The ground-state spin of Fe₆Mn as a centred wheel with 6 spokes

Sites 1…6 are Fe³⁺ (s = 5/2); site 7 is Mn²⁺ (s = 5/2). H = Σ J Sᵢ·Sⱼ over 12 bonds (model values, cm⁻¹):
J = 20 on 1–7, 2–7, 3–7, 4–7, 5–7, 6–7
J = 10 on 1–2, 1–6, 2–3, 3–4, 4–5, 5–6
Without diagonalizing, which total spin from 1/2 to 35/2 has the least energy E(S)? M is the total Sᶻ.

Bounds are rounded outwards (lower ones down, upper ones up). Differences and the percentage come from the printed bounds.

Lieb–Mattis fails on the loop 1–2–7–1, with its 3 antiferromagnetic bonds. A best collinear state turns 2, 4, 6 down and frustrates 1–7, 3–7, 5–7, for an energy −1125 + 2×375 = −375 and |M| = 5/2. Others tie with it at |M| = 15/2 and 25/2.

S(A) sums the spins on the sites A, and a ⊗ b → c gives the sizes of two spins and of their sum. In a coupled state Sᵢ acts as gᵢS(A) (projection theorem), with g = 1 at first. Joining A to B adds the energy K times the product S(A)·S(B), where K = Σ J gᵢgⱼ over the bonds between them:
  Align S(1,3,5) to 15/2: g = 1/3.
  Align S(2,4,6) to 15/2: g = 1/3.
  S(1,3,5) with S(2,4,6), 15/2 ⊗ 15/2 → 7: product (56 − 63.75 − 63.75)/2 = −35.75, K = 6×10×(1/3)×(1/3) = 20/3, energy −715/3; g scales by 1/2 and 1/2.
  S(1…6) with S₇, 7 ⊗ 5/2 → 9/2: product (24.75 − 56 − 8.75)/2 = −20, K = 6×20×(1/6) = 20, energy −400.
So min E ≤ −715/3 − 400 = −1915/3, with S = 9/2. A matrix-product state certifies E(9/2) ≤ −646.55. Any sector with a lower bound above that is out.

Split H − 50M into solvable pieces, whose minima add up to a lower bound. M′ is a piece's own M:
  5 S(1,2,7)² − 25M′ is least at spin 3/2: 5×3.75 − 25×(3/2) = −18.75; likewise S(1,6,7)², S(2,3,7)², S(3,4,7)², S(4,5,7)² and S(5,6,7)²
Bonds in several pieces get their full J: 2×10 = 20 on 1–7 (and bonds equivalent by symmetry). The pieces' fields total 2×25 = 50 on 1…6; 6×25 = 150 on 7. The field in excess on single spins costs at most 100×(5/2) = 250. Subtract the squares' s(s+1) terms, 787.5. The sum is −6×18.75 − 250 − 787.5 = −1150, so at M = S, E(S) ≥ −1150 + 50S. That reaches −646.55 at S ≈ 10.07, and excludes S ≥ 21/2.

A moment bound minimizes ⟨H⟩ requiring only ⟨O†O⟩ ≥ 0 for spin polynomials O of a given degree (at degree 3, scalars and vectors on connected sites), and that S² acts as S(S+1) in the moments used. Optimality adds two facts about a sector's lowest state: ⟨[H, Sᵢ·Sⱼ×Sₖ]⟩ = 0, and ⟨[O, [H, O]]⟩ ≥ 0 for O = Σ c Sᵢ·Sⱼ. Certified bounds on E(S) (costs are for S = 9/2), with a dash where one wasn't run:
S | multiplets | degree 1 (4 moments, <0.1 s) ≥ | degree 2 (34, <0.1 s) ≥ | + optimality (34, 0.1 s) ≥ | + degree 3 (155, 0.6 s) ≥ | trial ≤
1/2 | 1050 | −702.49 | −599.44 | – | – | –
3/2 | 1974 | −734.72 | −622.25 | – | – | –
5/2 | 2666 | −758.34 | −638.25 | – | – | –
7/2 | 3060 | −774.86 | −647.42 | −646.90 | −644.81 | −644.57
9/2 | 3150 | −784.55 | −649.80 | −649.25 | −646.82 | −646.55
11/2 | 2975 | −787.49 | −645.38 | −644.81 | −642.08 | −641.81
13/2 | 2604 | −783.72 | −634.18 | – | – | –
15/2 | 2121 | −773.25 | −616.20 | – | – | –
17/2 | 1610 | −756.09 | −591.45 | – | – | –
19/2 | 1140 | −732.25 | −559.95 | – | – | –
The spins not listed are already excluded.

Degree 1 removes none; degree 2 removes S = 1/2, 3/2, 5/2 and 11/2 to 19/2; optimality removes none; degree 3 removes S = 7/2. E(9/2) is enclosed to 0.27 cm⁻¹ (0.042% of 646.55). So the ground state has S = 9/2, and not the collinear 5/2, 15/2 or 25/2. The lowest level of another spin lies between −644.81 + 646.55 = 1.74 and −644.57 + 646.82 = 2.25 cm⁻¹ higher.

Uncertified mean ⟨Sᶻᵢ⟩ at M = S = 9/2 in the last relaxation (trial state in brackets): 1.09 (1.09) on {1…6}, −2.05 (−2.05) on {7}. Over all sites they add up to M, apart from rounding.